Two-electron density-matrix bounds for SeO⁻, (13e, 8o)

The bond length is set to 1.75 Å. H is the Coulomb Hamiltonian of 13 electrons in the 8 natural orbitals of a ²B₂ CASSCF/cc-pVDZ solution, with 15 inner orbitals (8 a₁, 1 a₂, 3 b₁, 3 b₂) kept full. This finite model is defined by its integrals in double precision, and its lower bounds say nothing about the continuum.

Orbitals (C2v labels; main atomic weights):
1 (b₁): π; Se 4p 54%, O 2p 45%
2 (b₁): π*; O 2p 54%, Se 4p 45%
3 (a₁): mainly s (σ); O 2s 66%, Se 4s 33%
4 (a₁): mainly s (σ); Se 4s 58%, O 2s 28%
5 (b₂): π; Se 4p 63%, O 2p 37%
6 (a₁): σ; O 2p 62%, Se 4p 35%
7 (b₂): π*; O 2p 62%, Se 4p 37%
8 (a₁): σ*; Se 4p 55%, O 2p 29%

The determinant Φ with occupations |22222210⟩ and unpaired spins up lies at −2474.6184 hartree. E is H's lowest doublet eigenvalue, in millihartree (mEh) from there, and −E will be called the correlation energy. How closely does each positivity condition bound E, and what does it forbid?

Energy bounds are rounded outwards (lower ones down, upper ones up). The gaps and percentages that follow come from the printed numbers, and are rounded up where marked ≤ and down where marked ≥.

⟨H⟩ is linear in the one- and two-electron density matrices (the moments), so its minimum under conditions that every state obeys is a lower bound, here certified in interval arithmetic. The minimizing moments are called the optimum. With annihilators a, occupations n = a†a and their total N, ⟨B†B⟩ ≥ 0 for any linear combination B of monomials aa (D), a†a† (Q) or a†a (G). For aaa (T1) or a†aa (T2), the three-electron terms cancel in ⟨B†B + BB†⟩ ≥ 0. With S_z = S = 1/2, the sum rules are ⟨X(N↑ − 7)⟩ = ⟨X(N↓ − 6)⟩ = ⟨XS₊⟩ = 0 for X = 1 or a†a. They fix 21 ↑↑, 42 ↑↓ and 15 ↓↓ electron pairs, and 0, 2 and 1 hole pairs. The 876 distinct moments fill blocks of these sizes.
operators | A₁ | A₂ | B₁ | B₂
D, Q, ΔS_z = 0 | 24 | 8 | 16 | 16
D, Q, ΔS_z = ±1 | 8 | 4 | 8 | 8
G, ΔS_z = 0 | 48 | 16 | 32 | 32
G, ΔS_z = ±1 | 24 | 8 | 16 | 16
T1, ΔS_z = ±1/2 | 64 | 48 | 56 | 56
T1, ΔS_z = ±3/2 | 12 | 16 | 14 | 14
T2, ΔS_z = ±1/2 | 224 | 144 | 184 | 184
T2, ΔS_z = ±3/2 | 64 | 48 | 56 | 56

H couples Φ by V = 171 mEh to a function with occupations |22221121⟩ that lies Δ = 836 above it, so those two alone reach about Δ/2 − √(V² + Δ²/4) = −34. Full CI (42 ²B₂ functions) gives a state Ψ with the leading weights |22222210⟩ 0.954, |22221121⟩ 0.030, |22222012⟩ 0.013, |22202212⟩ 0.00069, |22222111⟩ 0.00059, |20222212⟩ 0.00039 and occupations 2.000, 1.999, 1.999, 1.998, 1.969, 1.944, 1.031, 0.061. Ψ proves E ≤ −53.5574 and is numerically exact, so a lower bound's gap to that is its own slack. Among cheaper upper bounds, CISD (29 functions) gives −52.91, with excitations counted by orbital occupations.

In the ladder, Pauli caps each spin orbital at one electron. An eigenvalue is the least value of a condition's mean square over B with coefficients of norm 1, and the last column has those below −10⁻⁵ of the next two conditions, at each optimum.
conditions | E ≥ | gap | gap over −E | seconds | eigenvalues
D | −16368 | 16314.4426 | 30462% | 0.3 | Q −5.4, G −35
D+Pauli | −11370 | 11316.4426 | 21130% | 0.3 | Q −1.0, G −10
DQ | −128.4 | 74.8426 | 140% | 0.4 | G −0.20, T1 −0.20
DG | −84.0 | 30.4426 | 57% | 0.6 | Q −0.089, T1 −0.026
DQG | −55.279 | 1.7216 | 3.2% | 0.8 | T1 −0.0032, T2 −0.0037
DQG+T1 | −54.807 | 1.2496 | 2.3% | 1.4 | T2 −0.0020
DQG+T2 | −53.5575 | 0.0001 | ≤ 0.00019% | 12 | –
DQG+T1+T2 | −53.5575 | 0.0001 | ≤ 0.00019% | 12 | –

D alone lets orbital 3 [mainly s (σ)] hold 6.14 electrons, and Pauli closes 31% of the D gap.

The D+Pauli optimum violates Q, for example on orbitals 1, 5 [π]. For B = a†₁↑a†₅↑, B†B = (1−n₁↑)(1−n₅↑) = 1 − n₁↑ − n₅↑ + n₁↑n₅↑ has the rounded mean 0.000 in Ψ, but −0.833 in that optimum. In all, Q closes 99.3% of the D+Pauli gap. Imposing this inequality alone gives E ≥ −11351, or 0.2% of the gain from Q. All of Q on these 2 orbitals gives E ≥ −11284, or 0.8% of that gain.

The DQ optimum violates G, for example on orbitals 5 [π], 6 [σ], 7 [π*] and 8 [σ*]. Take B₁ = a†₈↑a₆↑, B₂ = a†₇↓a₅↓ and B₃ = a†₆↓a₈↓.
rounded mean of | Ψ | DQ
B₁†B₁ = n₆↑(1−n₈↑) = n₆↑ − n₆↑n₈↑ | 0.966 | 0.908
B₂†B₂ = n₅↓(1−n₇↓) = n₅↓ − n₅↓n₇↓ | 0.968 | 0.902
B₃†B₃ = (1−n₆↓)n₈↓ = n₈↓ − n₆↓n₈↓ | 0.025 | 0.089
B₁†B₂ = a†₆↑a₈↑a†₇↓a₅↓ = −a†₆↑a†₇↓a₈↑a₅↓ | 0.012 | 0.000
B₁†B₃ = a†₆↑a₈↑a†₆↓a₈↓ = a†₆↑a†₆↓a₈↓a₈↑ | −0.110 | −0.282
B₂†B₃ = a†₅↓a₇↓a†₆↓a₈↓ = a†₅↓a†₆↓a₈↓a₇↓ | −0.109 | −0.283
For B = B₁ + B₂ + 3B₃, the last column gives ⟨B†B⟩ = 0.908 + 0.902 + 9×0.089 + 2×0.000 − 6×0.282 − 6×0.283 = −0.779, against 0.869 in Ψ. In all, G closes 98% of the DQ gap. Imposing this 3×3 block alone gives E ≥ −119.0, or 13% of the gain from G. All of G on these 4 orbitals gives E ≥ −118.5, or 14% of that gain.

The DG optimum violates Q, for example on orbitals 1 [π], 2 [π*], 5 [π] and 7 [π*]. Take B₁ = a†₂↓a†₇↓ and B₂ = a†₁↓a†₅↓.
rounded mean of | Ψ | DG
B₁†B₁ = (1−n₂↓)(1−n₇↓) = 1 − n₂↓ − n₇↓ + n₂↓n₇↓ | 0.000 | 0.065
B₂†B₂ = (1−n₁↓)(1−n₅↓) = 1 − n₁↓ − n₅↓ + n₁↓n₅↓ | 0.000 | 0.016
B₁†B₂ = a₇↓a₂↓a†₁↓a†₅↓ = a†₁↓a†₅↓a₇↓a₂↓ | 0.000 | 0.093
In the last column the cross term's size exceeds the Cauchy–Schwarz limit √(0.065×0.016) = 0.032. For B = B₁ − B₂, ⟨B†B⟩ = 0.065 + 0.016 − 2×0.093 = −0.105, against 0.000 in Ψ. In all, Q closes 94% of the DG gap. Imposing this 2×2 block alone gives E ≥ −82.3, or 5.9% of the gain from Q. All of Q on these 4 orbitals gives E ≥ −70.02, or 49% of that gain.

The DQG optimum violates T1, for example on orbitals 5 [π], 6 [σ], 7 [π*] and 8 [σ*]. Take B₁ = a₆↓a₆↑a₅↓, B₂ = a₈↓a₇↓a₆↑ and B₃ = a₈↓a₈↑a₅↓ (braces are anticommutators).
rounded mean of | Ψ | DQG
{B₁†, B₁} = n₅↓n₆↑n₆↓ + (1−n₅↓)(1−n₆↑)(1−n₆↓) = 1 − n₅↓ − n₆↑ − n₆↓ + n₅↓n₆↑ + n₅↓n₆↓ + n₆↑n₆↓ | 0.95573 | 0.95307
{B₂†, B₂} = n₆↑n₇↓n₈↓ + (1−n₆↑)(1−n₇↓)(1−n₈↓) | 0.01292 | 0.01530
{B₃†, B₃} = n₅↓n₈↑n₈↓ + (1−n₅↓)(1−n₈↑)(1−n₈↓) | 0.01429 | 0.01471
{B₁†, B₂} = −[n₆↑ + (1−n₆↑)]a†₅↓a†₆↓a₈↓a₇↓ = −a†₅↓a†₆↓a₈↓a₇↓ | 0.10891 | 0.11785
{B₁†, B₃} = [n₅↓ + (1−n₅↓)]a†₆↑a†₆↓a₈↓a₈↑ = a†₆↑a†₆↓a₈↓a₈↑ | −0.10981 | −0.11629
{B₂†, B₃} = [n₈↓ + (1−n₈↓)]a†₆↑a†₇↓a₈↑a₅↓ = a†₆↑a†₇↓a₈↑a₅↓ | −0.01247 | −0.01327
For B = B₁ − 4B₂ + 4B₃, the last column gives ⟨B†B + BB†⟩ = 0.95307 + 16×0.01530 + 16×0.01471 − 8×0.11785 − 8×0.11629 + 32×0.01327 = −0.01525, against 0.04037 in Ψ. In all, T1 closes 27% of the DQG gap. Imposing this 3×3 block alone gives E ≥ −55.268, or 2.3% of the gain from T1. All of T1 on these 4 orbitals gives E ≥ −55.133, or 31% of that gain.

The DQG optimum violates T2, for example on orbitals 5 [π], 6 [σ] and 8 [σ*]. Take B₁ = a†₈↑a₆↓a₅↓ and B₂ = a†₆↑a₈↓a₅↓.
rounded mean of | Ψ | DQG
{B₁†, B₁} = n₅↓n₆↓(1−n₈↑) + (1−n₅↓)(1−n₆↓)n₈↑ = n₈↑ + n₅↓n₆↓ − n₅↓n₈↑ − n₆↓n₈↑ | 0.9539 | 0.9512
{B₂†, B₂} = n₅↓(1−n₆↑)n₈↓ + (1−n₅↓)n₆↑(1−n₈↓) | 0.0128 | 0.0132
{B₁†, B₂} = −[n₅↓ + (1−n₅↓)]a†₆↑a†₆↓a₈↓a₈↑ = −a†₆↑a†₆↓a₈↓a₈↑ | 0.1098 | 0.1163
In the last column the cross term's size exceeds the Cauchy–Schwarz limit √(0.9512×0.0132) = 0.1121. For B = B₁ − 7B₂, ⟨B†B + BB†⟩ = 0.9512 + 49×0.0132 − 14×0.1163 = −0.0302, against 0.0439 in Ψ. In all, T2 closes 99.99% of the DQG gap. Imposing this 2×2 block alone gives E ≥ −55.203, or 4.4% of the gain from T2. All of T2 on these 3 orbitals gives E ≥ −55.155, or 7.2% of that gain.

The DQG+T1 optimum violates T2, for example on orbitals 5 [π], 6 [σ], 7 [π*] and 8 [σ*]. Take B₁ = a†₅↑a₈↓a₆↓ and B₂ = a†₇↑a₈↓a₆↓.
rounded mean of | Ψ | DQG+T1
{B₁†, B₁} = (1−n₅↑)n₆↓n₈↓ + n₅↑(1−n₆↓)(1−n₈↓) = n₅↑ − n₅↑n₆↓ − n₅↑n₈↓ + n₆↓n₈↓ | 0.00077 | 0.00024
{B₂†, B₂} = n₆↓(1−n₇↑)n₈↓ + (1−n₆↓)n₇↑(1−n₈↓) | 0.00038 | −0.00007
{B₁†, B₂} = −[n₆↓n₈↓ − (1−n₆↓)(1−n₈↓)]a†₇↑a₅↑ = (1 − n₆↓ − n₈↓)a†₇↑a₅↑ | −0.00034 | −0.00035
The last column's −0.00007 for B₂ is already impossible, and the cross term makes it worse. For B = B₁ + B₂, ⟨B†B + BB†⟩ = 0.00024 − 0.00007 − 2×0.00035 = −0.00053, against 0.00047 in Ψ. In all, T2 closes 99.99% of the DQG+T1 gap. Imposing this 2×2 block alone gives E ≥ −54.797, or 0.8% of the gain from T2. All of T2 on these 4 orbitals gives E ≥ −54.619, or 15% of that gain.

The optima's moments, here and above, are uncertified. In this selection, n with no arrow counts both spins, and S is an orbital's spin.
rounded mean of | Ψ | DQG+T1+T2 | DQG+T1 | DQG | DQ
n₁ | 2.000 | 2.000 | 1.998 | 1.999 | 2.000
n₂ | 1.999 | 1.999 | 1.973 | 1.996 | 1.998
n₃ | 1.999 | 1.999 | 1.999 | 1.999 | 2.000
n₄ | 1.998 | 1.998 | 1.998 | 1.998 | 1.997
n₅ | 1.969 | 1.969 | 1.968 | 1.966 | 1.905
n₆ | 1.944 | 1.944 | 1.940 | 1.938 | 1.822
n₇ | 1.031 | 1.031 | 1.059 | 1.037 | 1.097
n₈ | 0.061 | 0.061 | 0.066 | 0.067 | 0.182
a†₈↑a†₈↓a₆↓a₆↑ | −0.110 | −0.110 | −0.115 | −0.116 | −0.282
a†₈↑a†₈↓a₄↓a₄↑ | −0.026 | −0.026 | −0.027 | −0.027 | −0.021
a†₈↑a†₈↓a₂↓a₂↑ | −0.019 | −0.019 | −0.022 | −0.023 | −0.026
S₆·S₈ | −0.022 | −0.022 | −0.022 | −0.024 | −0.002

So −53.5575 ≤ E ≤ −53.5574. CISD provably holds at least 52.91/55.279 ≥ 95.7% of the correlation energy by DQG, and 52.91/53.5575 ≥ 98.7% by DQG+T1+T2.